A conformal image of the disc, of degree 13 and with twofold symmetry

The region is the image of |z| < 1 under f = z + z³/4 + 3z⁵/20 + z⁷/14 + z⁹/18 + z¹¹/44 + z¹³/52. Bound the lowest eigenvalue λ of the continuum −∇² with a hard wall.

Bounds are rounded outwards (lower ones down, upper ones up). Gaps and percentages come from the printed bounds.

Here f′ = 1 + 3z²/4 + 3z⁴/4 + z⁶/2 + z⁸/2 + z¹⁰/4 + z¹²/4. As (1 − z²)f′ = 1 − z²/4 − z⁶/4 − z¹⁰/4 − z¹⁴/4 has a positive real part, f is close-to-convex and so one-to-one (Kaplan). Pulled back to the disc, with z = r exp(iθ), the problem is −∇²ψ = λ|f′|²ψ. The area is π(1 + 3/16 + 9/80 + 1/28 + 1/36 + 1/176 + 1/208) ≤ 1.37399π, so with j = 2.4048255…, Faber–Krahn gives λ ≥ j²/1.37399 ≥ 4.209. The trial state 1 − r² gives λ ≤ 1/(1/6 + 3/320 + 3/1120 + 1/2016 + 1/3960 + 1/27456 + 1/43680) ≤ 5.571. The torsion function solves −∇²w₁ = |f′|² term by term:

source | term of w₁ | ∫source×w₁/π
1 | (1 − r²)/4 | 0.143421
9r⁴/16 | (1 − r⁶)/64 | 0.014152
9r⁸/16 | 9(1 − r¹⁰)/1600 | 0.005820
r¹²/4 | (1 − r¹⁴)/784 | 0.001410
r¹⁶/4 | (1 − r¹⁸)/1296 | 0.000888
r²⁰/16 | (1 − r²²)/7744 | 0.000153
r²⁴/16 | (1 − r²⁶)/10816 | 0.000112
3r²/2 × cos 2θ | (r² − r⁴)/8 × cos 2θ | 0.011502
9r⁶/8 × cos 2θ | 3(r² − r⁸)/160 × cos 2θ | 0.003629
3r¹⁰/4 × cos 2θ | 3(r² − r¹²)/560 × cos 2θ | 0.001337
r¹⁴/2 × cos 2θ | (r² − r¹⁶)/504 × cos 2θ | 0.000567
r¹⁸/4 × cos 2θ | (r² − r²⁰)/1584 × cos 2θ | 0.000196
r²²/8 × cos 2θ | (r² − r²⁴)/4576 × cos 2θ | 0.000072
3r⁴/2 × cos 4θ | 3(r⁴ − r⁶)/40 × cos 4θ | 0.002812
3r⁸/4 × cos 4θ | (r⁴ − r¹⁰)/112 × cos 4θ | 0.000777
3r¹²/4 × cos 4θ | (r⁴ − r¹⁴)/240 × cos 4θ | 0.000493
r¹⁶/4 × cos 4θ | (r⁴ − r¹⁸)/1232 × cos 4θ | 0.000114
r²⁰/4 × cos 4θ | (r⁴ − r²²)/1872 × cos 4θ | 0.000084
r⁶ × cos 6θ | (r⁶ − r⁸)/28 × cos 6θ | 0.000543
3r¹⁰/4 × cos 6θ | (r⁶ − r¹²)/144 × cos 6θ | 0.000259
3r¹⁴/8 × cos 6θ | 3(r⁶ − r¹⁶)/1760 × cos 6θ | 0.000090
r¹⁸/4 × cos 6θ | (r⁶ − r²⁰)/1456 × cos 6θ | 0.000044
r⁸ × cos 8θ | (r⁸ − r¹⁰)/36 × cos 8θ | 0.000222
3r¹²/8 × cos 8θ | (r⁸ − r¹⁴)/352 × cos 8θ | 0.000058
3r¹⁶/8 × cos 8θ | 3(r⁸ − r¹⁸)/2080 × cos 8θ | 0.000042
r¹⁰/2 × cos 10θ | (r¹⁰ − r¹²)/88 × cos 10θ | 0.000033
3r¹⁴/8 × cos 10θ | (r¹⁰ − r¹⁶)/416 × cos 10θ | 0.000018
r¹²/2 × cos 12θ | (r¹² − r¹⁴)/104 × cos 12θ | 0.000013

The last column adds up to m₁ ≤ 0.18887. The disc with the same torsional rigidity πm₁ has a lower level (Kohler-Jobin), so λ ≥ j²/√(8m₁) ≥ 4.7047. Iterate −∇²wₙ₊₁ = |f′|²wₙ exactly, with mₙ = ∫|f′|²wₙ/π and m₀ = area/π. Then wₙ has the energy m₂ₙ₋₁/m₂ₙ, an upper bound, and the variance m₂ₙ₋₂/m₂ₙ − (m₂ₙ₋₁/m₂ₙ)². From below, Payne–Rayner's (∫ψ)² ≥ (4π/λ)∫ψ² gives λ²ⁿ⁺¹ ≥ 4/m₂ₙ, and Temple can use λ₂ ≥ 8.41, twice Faber–Krahn's bound (Krahn–Szegő).

n | m₂ₙ₋₁ | m₂ₙ | variance | Payne–Rayner | Temple | upper | Temple's gap/upper | time so far
1 | 0.1888613 | 0.03453488 | 9.8785 | 4.8745 | 2.110 | 5.469 | 61% | 8 ms
2 | 0.006547896 | 0.001252012 | 0.23 | 5.0221 | 5.157 | 5.230 | 1.4% | 70 ms
3 | 0.0002399967 | 4.604306×10⁻⁵ | 0.023 | 5.0764 | 5.2053 | 5.2125 | 0.14% | 0.2 s

The best mixtures of the first two, three and four iterates put λ in [5.174, 5.218], [5.20920, 5.21015] and [5.210083, 5.210087]. Against the last upper bound, Faber–Krahn is 19% too low, and Kohler-Jobin 9.7%.